Low levels of the logarithmic potential for bottom–charm mesons, bounded by tangent power laws

In the continuum in three dimensions, H = −0.4∇² + V(r), in GeV and GeV⁻¹, for a reduced mass of 1.25, with V(r) = 0.75 ln r. A level (n,ℓ) has n radial nodes and angular momentum ℓ. Bound (0,0), (0,1), (1,0), (0,3), (2,0), (0,4), (2,1), (1,3) and (3,0), with errors relative to each level's kinetic energy.

Bounds are rounded outwards (lower ones down, upper ones up). Errors and gaps come from the printed numbers.

Here V′ = 0.75/r is positive, and V″ = −0.75/r². If V is a convex function of h(r), each tangent c + a h lies below V and bounds every level from below, by min–max. Concavity gives upper bounds. Any contact radius t is valid. The tables round the best t, and give the tangent's a and c, the level in the potential a h, and the bound that results. Errors are measured from the middle of the node count's intervals, in the last table.

For h = −1/r, rV″ + 2V′ = 0.75/r is positive, so V is convex in h. Then a = 0.75t and c = 0.75(1 + ln(t)). The Coulomb levels give E ≥ c − 0.625a²/N², with N = n + ℓ + 1. This is best where t³V′ = 0.75t² equals 0.8N².
level | N | t | a | c | level of a h | lower | error
(0,0) | 1 | 1.03 | 0.7725 | 0.7722 | −0.3730 | 0.399 | 40%
(0,1) | 2 | 2.1 | 1.575 | 1.3065 | −0.3876 | 0.918 | 21%
(1,0) | 2 | 2.1 | 1.575 | 1.3065 | −0.3876 | 0.918 | 62%
(0,3) | 4 | 4.1 | 3.075 | 1.8082 | −0.3694 | 1.438 | 10%
(2,0) | 3 | 3.1 | 2.325 | 1.5986 | −0.3754 | 1.223 | 69%
(0,4) | 5 | 5.2 | 3.900 | 1.9865 | −0.3803 | 1.606 | 8.3%
(2,1) | 4 | 4.1 | 3.075 | 1.8082 | −0.3694 | 1.438 | 52%
(1,3) | 5 | 5.2 | 3.900 | 1.9865 | −0.3803 | 1.606 | 25%
(3,0) | 4 | 4.1 | 3.075 | 1.8082 | −0.3694 | 1.438 | 73%

For h = r², rV″ − V′ = −1.5/r is negative, so V is concave in h. Then a = 0.375/t² and c = 0.75 ln(t) − 0.375. The oscillator gives E ≤ c + M√(0.4a), with M = 4n + 2ℓ + 3. This is best where t³V′ = 0.75t² equals 0.2M².
level | M | t | a | c | level of a h | upper | error
(0,0) | 3 | 1.55 | 0.1561 | −0.0463 | 0.7496 | 0.704 | 42%
(0,1) | 5 | 2.6 | 0.05547 | 0.3416 | 0.7448 | 1.087 | 24%
(1,0) | 7 | 3.6 | 0.02894 | 0.5857 | 0.7531 | 1.339 | 50%
(0,3) | 9 | 4.6 | 0.017722 | 0.7695 | 0.7578 | 1.528 | 14%
(2,0) | 11 | 5.7 | 0.01154 | 0.9303 | 0.7474 | 1.678 | 52%
(0,4) | 11 | 5.7 | 0.01154 | 0.9303 | 0.7474 | 1.678 | 11%
(2,1) | 13 | 6.7 | 0.008354 | 1.0516 | 0.7515 | 1.804 | 46%
(1,3) | 13 | 6.7 | 0.008354 | 1.0516 | 0.7515 | 1.804 | 28%
(3,0) | 15 | 7.7 | 0.006325 | 1.1559 | 0.7545 | 1.911 | 53%

For h = −1/√r, rV″ + 3V′/2 = 0.375/r is positive, so V is convex in h. Then a = 1.5√t and c = 0.75(2 + ln(t)). By scaling, E ≥ c + 0.4ε(2.5a)^(4/3), where ε is a node-count bound for −∇² − 1/√r.
level | ε | t | a | c | level of a h | lower | error
(0,0) | −0.43805 | 1.16 | 1.6155 | 1.6113 | −1.1270 | 0.484 | 17%
(0,1) | −0.28662 | 2.2 | 2.2249 | 2.0913 | −1.1299 | 0.961 | 9.1%
(1,0) | −0.26321 | 2.5 | 2.3717 | 2.1872 | −1.1299 | 1.057 | 25%
(0,3) | −0.18401 | 4.2 | 3.0741 | 2.5763 | −1.1163 | 1.460 | 4.6%
(2,0) | −0.19756 | 3.8 | 2.9240 | 2.5013 | −1.1211 | 1.380 | 27%
(0,4) | −0.15918 | 5.3 | 3.45326 | 2.7508 | −1.1276 | 1.623 | 3.8%
(2,1) | −0.16942 | 4.8 | 3.28634 | 2.67646 | −1.12347 | 1.552 | 21%
(1,3) | −0.15424 | 5.5 | 3.5178 | 2.7786 | −1.1200 | 1.658 | 11%
(3,0) | −0.16171 | 5.2 | 3.4205 | 2.7365 | −1.1311 | 1.605 | 28%

For h = √r, rV″ + V′/2 = −0.375/r is negative, so V is concave in h. Then a = 1.5/√t and c = 0.75(ln(t) − 2). By scaling, E ≤ c + 0.4ε(2.5a)^(4/5), where ε is a node-count bound for −∇² + √r.
level | ε | t | a | c | level of a h | upper | error
(0,0) | 1.8334 | 1.35 | 1.2910 | −1.2749 | 1.8724 | 0.598 | 13%
(0,1) | 2.3005 | 2.4 | 0.96825 | −0.8434 | 1.8665 | 1.024 | 7.7%
(1,0) | 2.5507 | 3.1 | 0.85194 | −0.6514 | 1.8681 | 1.217 | 18%
(0,3) | 2.9545 | 4.4 | 0.71510 | −0.3888 | 1.8810 | 1.493 | 4.2%
(2,0) | 3.0512 | 4.8 | 0.68465 | −0.3235 | 1.8761 | 1.553 | 19%
(0,4) | 3.2124 | 5.5 | 0.639602 | −0.2214 | 1.8706 | 1.650 | 3.4%
(2,1) | 3.2859 | 5.8 | 0.62284 | −0.1816 | 1.8731 | 1.692 | 16%
(1,3) | 3.3576 | 6.1 | 0.60733 | −0.1438 | 1.8758 | 1.732 | 8.8%
(3,0) | 3.4522 | 6.5 | 0.58835 | −0.0961 | 1.8803 | 1.785 | 20%

A validated node count gives the true levels. They are shown with the gap between the best bounds above and the uncertified kinetic energy and mean radius:
level | E between | envelope gap | ⟨T⟩ | ⟨r⟩
(0,0) | 0.5475 and 0.5476 | 30% | 0.375 | 1.44
(0,1) | 0.9951 and 0.9952 | 17% | 0.375 | 2.47
(1,0) | 1.1498 and 1.1499 | 43% | 0.375 | 3.25
(0,3) | 1.4773 and 1.4774 | 8.8% | 0.375 | 4.53
(2,0) | 1.4814 and 1.4815 | 46% | 0.375 | 5.08
(0,4) | 1.6371 and 1.6372 | 7.2% | 0.375 | 5.56
(2,1) | 1.6324 and 1.6325 | 37% | 0.375 | 6.11
(1,3) | 1.6991 and 1.6992 | 20% | 0.375 | 6.35
(3,0) | 1.7110 and 1.7111 | 48% | 0.375 | 6.91

Of the eight steps between these levels in order of energy, the envelopes prove (0,0) < (0,1), (0,1) < (1,0), (1,0) < (0,3) and (0,4) < (1,3). Convexity in −1/r itself (Baumgartner–Grosse–Martin) puts (1,0) above (0,1), (1,3) above (0,4) and (3,0) above (2,1), in fact by 0.15, 0.062 and 0.079. Concavity in r² puts (2,1) below (1,3), in fact by 0.067.